Effective mass along ∇z from the ground state's density, in a hexagonal lattice with space group P3c1

In the infinite continuum, H = −∇² + (∇²√ρ)/√ρ has ground state √ρ, where

ρ = 1 − 0.3 C₁ − 0.3 C₂
C₁ = sin(x + 2z) − sin(y − 2z) − sin(x − y − 2z)
C₂ = [sin(2x − y) − sin(x − 2y) − sin(x + y)] sin z

The coordinates are the phases of the reciprocal basis vectors, in which ∇² = ∂x² + ∂x∂y + ∂y² + 0.5∂z². For small k along ∇z the lowest band is φ|k|². Bound φ = m/m*, which is also a mean-field condensate's superfluid fraction at this density.

Bounds are rounded outwards (lower ones down, upper ones up). Percentages come from the printed numbers.

For periodic u, the state √ρ exp(iκ(z + u)) has energy κ²J, where J = ⟨ρ|∇(z + u)|²⟩ is a mean over the cell. The best u is exact to order κ², so φ = min J/0.5. Subdividing the cell proves 0.09 ≤ ρ ≤ 1.91, so φ ≥ 0.09. By Cauchy–Schwarz, any conserved current also gives a lower bound. A uniform one gives φ ≥ 1/⟨1/ρ⟩ ≥ 0.71, and straight streamlines (Leggett) the mean of each line's harmonic mean, φ ≥ 0.74. At fixed z, ρ averages to 1, so no u(z) improves on φ ≤ 1.

Any u has a residual r = ∇·ρ∇(z + u), and correcting it would lower J by exactly ⟨r (−∇·ρ∇)⁻¹ r⟩. Replacing ρ there by its extremes puts the minimum between J − R/0.09 and J − R/1.91, where R = ⟨r (−∇²)⁻¹ r⟩. These eleven waves are needed, with −∇²f = tf:

wave | t | mean square
f₁ = cos(x + 2z) + cos(y − 2z) + cos(x − y − 2z) | 3 | 3/2
f₂ = [sin(2x − y) − sin(x − 2y) − sin(x + y)] cos z | 3.5 | 3/4
f₃ = sin 2z | 2 | 1/2
f₄ = [cos(2x − y) + cos(x − 2y) + cos(x + y)] sin 2z | 5 | 3/4
f₅ = cos(3x − 2y − z) − cos(3x − y + z) − cos(2x − 3y − z) + cos(2x + y + z) + cos(x − 3y + z) − cos(x + 2y − z) | 7.5 | 3
f₆ = sin(x − 4z) − sin(y + 4z) − sin(x − y + 4z) | 9 | 3/2
f₇ = sin(3x + 2z) − sin(3y − 2z) − sin(3x − 3y − 2z) | 11 | 3/2
f₈ = sin(3x − 2z) − sin(3y + 2z) − sin(3x − 3y + 2z) | 11 | 3/2
f₉ = cos(3x − 2y − 3z) − cos(3x − y + 3z) − cos(2x − 3y − 3z) + cos(2x + y + 3z) + cos(x − 3y + 3z) − cos(x + 2y − 3z) | 11.5 | 3
f₁₀ = sin(2x + 4z) − sin(2y − 4z) − sin(2x − 2y − 4z) | 12 | 3/2
f₁₁ = [cos(4x − 2y) + cos(2x − 4y) + cos(2x + 2y)] sin 2z | 14 | 3/4

∇z·∇C₁ = f₁ and ∇z·∇C₂ = 0.5 f₂. So u = 0 has r = −0.3 f₁ − 0.15 f₂ and R = 0.3²×(3/2)/3 + 0.15²×(3/4)/3.5 ≈ 0.04982, giving −0.11 ≤ φ ≤ 0.95, which gains nothing from below. Next vary u in f₁ and f₂.

−∇·(C₁∇f₁) = −(9/2) f₆ + 3 f₁₀
−∇·(C₂∇f₁) = −(7/8) f₅ + (11/8) f₉
−∇·(C₁∇f₂) = f₅ + (3/2) f₉
−∇·(C₂∇f₂) = (3/4) f₃ − (5/4) f₄ + (11/8) f₇ − (11/8) f₈ − (7/4) f₁₁

With coefficients c₁ and c₂, J = 0.5 + 0.9 c₁ + 0.225 c₂ + 4.5 c₁² + 2.625 c₂². Near its minimum, u = −0.1 f₁ − 0.04 f₂ has J ≈ 0.450 and
r = −0.01 f₂ − 0.009 f₃ + 0.015 f₄ + 0.01425 f₅ + 0.135 f₆ − 0.0165 f₇ + 0.0165 f₈ − 0.05925 f₉ − 0.09 f₁₀ + 0.021 f₁₁.
Then R ≈ 0.00522 (its largest parts being 58% from f₆, 19% from f₁₀ and 18% from f₉), so 0.78 ≤ φ ≤ 0.90. The best u has the symmetry of ∇z·∇ρ, and all such waves up to a cutoff give:

symmetrized waves in u | J/0.5 ≤ | φ ≥ | φ ≤ | width/(1 − φ) | time
11 with t ≤ 3.5 | 0.91 | 0.78 | 0.90 | 105% | 0.8 ms
27 with t ≤ 7.5 | 0.91 | 0.78 | 0.90 | 105% | 0.7 ms
62 with t ≤ 13.5 | 0.889 | 0.867 | 0.888 | 18% | 1 ms
140 with t ≤ 24 | 0.8865 | 0.8792 | 0.8862 | 6.1% | 3 ms
311 with t ≤ 41 | 0.8857 | 0.8840 | 0.8856 | 1.4% | 12 ms
472 with t ≤ 54 | 0.88548 | 0.88483 | 0.88545 | 0.54% | 14 ms

So 1.12936 ≤ m*/m ≤ 1.13017. The table's percentages take 1 − φ as 0.11455. Second order in ρ − 1 gives 1 − 0.04982/0.5, which is provably too high, by about 13% of 1 − φ. Along ∇x, φ lies in [0.937, 0.943], so that direction is lighter.

Changing the modulation gives:

ρ | second order | certified φ
1 − 0.15 C₁ − 0.15 C₂ | 0.975 | [0.974, 0.975]
1 − 0.3 C₂ | 0.990 | [0.989, 0.990]
1 − 0.3 C₁ | 0.910 | [0.898, 0.899]